Bound states of a network with twelve attractive vertices and two leads

The wires are AB, AC, CD, DN, EF, FG, IJ, IK, JL of length 1; BE, BG, DH, EL, FI, GH, KM, MN of length 2. Half-infinite leads start at G and M. A continuous ψ has the energy ∫ψ′² + Σαψ(vertex)², with α = −3/2 at M and N; α = −1 at A, C, F, I and J; α = −1/2 at B, D, H, K and L; α = 0 at E and G. Count the levels λ = −κ² below the continuum, and bound them.

Bounds on λ and κ are rounded outwards (lower ones down, upper ones up), and for the supersolution κ coth κℓ is rounded down and κ/sinh κℓ up. Percentages and factors come from the printed bounds, and are rounded up.

For given vertex values, named after the vertices, the least energy is approached with ψ linear on the wires and nearly constant on the leads:

A² + 3B²/2 + C² + 2D² + 2E² + 3F²/2 + 2G² + H²/2 + 3I²/2 + J² + K² + L² − M²/2 − 2AB − 2AC − BE − BG − 2CD − DH − 2DN − 2EF − EL − 2FG − FI − GH − 2IJ − 2IK − 2JL − KM − MN
= (A − B − C)² + (1/2)(H − D − G)² + (J − I − L)² + (K − I − M/2)² − (3/4)(M + 2I/3 + 2N/3)² + (1/3)(N − 3D + I)² + (1/2)(B − 2C − E − G)² − 2(C + D/2 + E/2 + G/2)² + (3/2)(G − 2F/3)² − (D − E/2 − I)² + (5/6)(F − 6E/5 − 3I/5)² + (21/20)(E − 2I/21 − 10L/21)² + (4/21)(I − 11L/2)² − 6L².

With four negative squares, there are exactly four negative levels.

Cutting every wire at its midpoint lowers all levels, and forcing ψ = 0 at a vertex's neighbours raises the lowest. Either way, each attractive vertex is left at the centre of a star, whose κ solves one equation.

vertex | cut star | pinned star
A, C, J | κ[2 tanh(κ/2)] = 1, κ ≤ 1.044 | unbound: Σ1/ℓ = 2 ≥ 1
B | κ[tanh(κ/2) + 2 tanh(κ)] = 1/2, κ ≤ 0.461 | unbound: Σ1/ℓ = 2 ≥ 1/2
D | κ[2 tanh(κ/2) + tanh(κ)] = 1/2, κ ≤ 0.514 | unbound: Σ1/ℓ = 5/2 ≥ 1/2
F, I | κ[2 tanh(κ/2) + tanh(κ)] = 1, κ ≤ 0.745 | unbound: Σ1/ℓ = 5/2 ≥ 1
H | κ[2 tanh(κ)] = 1/2, κ ≤ 0.522 | unbound: Σ1/ℓ = 1 ≥ 1/2
K, L | κ[tanh(κ/2) + tanh(κ)] = 1/2, κ ≤ 0.602 | unbound: Σ1/ℓ = 3/2 ≥ 1/2
M | κ[1 + 2 tanh(κ)] = 3/2, κ ≤ 0.686 | κ[1 + 2 coth(2κ)] = 3/2, κ ≥ 0.345
N | κ[tanh(κ/2) + tanh(κ)] = 3/2, κ ≤ 1.133 | unbound: Σ1/ℓ = 3/2 ≥ 3/2

So −1.29 ≤ λ₁ ≤ −0.119.

For given vertex values, the least energy plus κ²∫ψ² is a quadratic form. Its matrix Q has the diagonal α + κ×(leads) + Σκ coth κℓ and the off-diagonals −κ/sinh κℓ. At κ = 0.84, (κ coth κℓ, κ/sinh κℓ) is (1.224, 0.892) for ℓ = 1; (0.900, 0.325) for ℓ = 2. Rounded down and applied to (30, 12, 36, 28, 3, 3, 3, 8, 5, 6, 6, 4, 16, 50), Q gives

A: 1.448×30 − 0.892×(12 + 36) = 0.624
B: 2.524×12 − 0.892×30 − 0.325×(3 + 3) = 1.578
C: 1.448×36 − 0.892×(30 + 28) = 0.392
D: 2.848×28 − 0.892×(36 + 50) − 0.325×8 = 0.432
E: 3.024×3 − 0.325×(12 + 4) − 0.892×3 = 1.196
F: 2.348×3 − 0.892×(3 + 3) − 0.325×5 = 0.067
G: 3.864×3 − 0.325×(12 + 8) − 0.892×3 = 2.416
H: 1.300×8 − 0.325×(28 + 3) = 0.325
I: 2.348×5 − 0.325×3 − 0.892×(6 + 6) = 0.061
J: 1.448×6 − 0.892×(5 + 4) = 0.66
K: 1.624×6 − 0.892×5 − 0.325×16 = 0.084
L: 1.624×4 − 0.325×3 − 0.892×6 = 0.169
M: 1.140×16 − 0.325×(6 + 50) = 0.04
N: 0.624×50 − 0.892×28 − 0.325×16 = 1.024

Such a positive vector with no negative row (a supersolution) makes Q positive semidefinite, so λ₁ ≥ −0.7056. In general Q has one negative pivot for each level below −κ². Take the pivots from A to N.

At κ = 0.827 they are 1.44, 1.94, 0.720, 1.71, 2.92, 2.05, 3.34, 1.18, 2.27, 1.08, 1.14, 0.735, 1.00, 0.0010, and at 0.826 the negative one is N's −0.0032, so −0.6840 ≤ λ₁ ≤ −0.6822.
At κ = 0.684 they are 1.30, 1.55, 0.365, 0.229, 1.85, 1.62, 0.989, −2.44, 2.04, 0.881, 0.807, 0.245, 0.410, 0.157, and at 0.683 the negative ones are H's −5.1 and N's −0.14, so −0.4679 ≤ λ₂ ≤ −0.4664.
At κ = 0.594 they are 1.23, 1.32, 0.110, −5.66, 2.61, 1.60, 2.68, 0.929, 1.83, 0.743, 0.523, −0.821, 0.525, 0.00049, and at 0.593 the negative ones are D's −5.9, L's −0.84 and N's −0.0076, so −0.3529 ≤ λ₃ ≤ −0.3516.
At κ = 0.147 they are 1.01, 0.557, −1.68, 2.62, 1.94, 1.02, 1.02, 0.314, 0.973, −0.0061, 172, 1.41, −0.601, 0.00071, and at 0.146 the negative ones are C's −1.7, J's −0.0088, M's −0.60 and N's −0.0013, so −0.02161 ≤ λ₄ ≤ −0.02131.

Against those upper bounds, κ² of the deepest cut stars overstates the binding energies by at most 89%, a factor of 2.4, a factor of 3.1 and a factor of 52, and the supersolution, with κ set just above the numerical ground state's, overstates the first by at most 3.5%.

With R the inverse of the zero-energy form's matrix, changing one α by −1/Rᵥᵥ makes that form singular, and a level passes through zero.

vertex | α | Rᵥᵥ | the count becomes
A | −1 | −35/12 | 3 for α ≥ −23/35 ≈ −0.657
B | −1/2 | −1 | 3 for α ≥ 1/2
C | −1 | 1/12 | 5 for α < −13
D | −1/2 | −1 | 3 for α ≥ 1/2
E | 0 | 5/6 | 5 for α < −6/5
F | −1 | 15/8 | 5 for α < −23/15 ≈ −1.53
G | 0 | 3/2 | 5 for α < −2/3
H | −1/2 | 5/2 | 5 for α < −9/10 ≈ −0.900
I | −1 | 5/24 | 5 for α < −29/5
J | −1 | −19/24 | 3 for α ≥ 5/19 ≈ 0.263
K | −1/2 | 5/24 | 5 for α < −53/10 ≈ −5.30
L | −1/2 | −1/6 | 3 for α ≥ 11/2
M | −3/2 | −4 | 3 for α ≥ −5/4
N | −3/2 | −139/24 | 3 for α ≥ −369/278 ≈ −1.33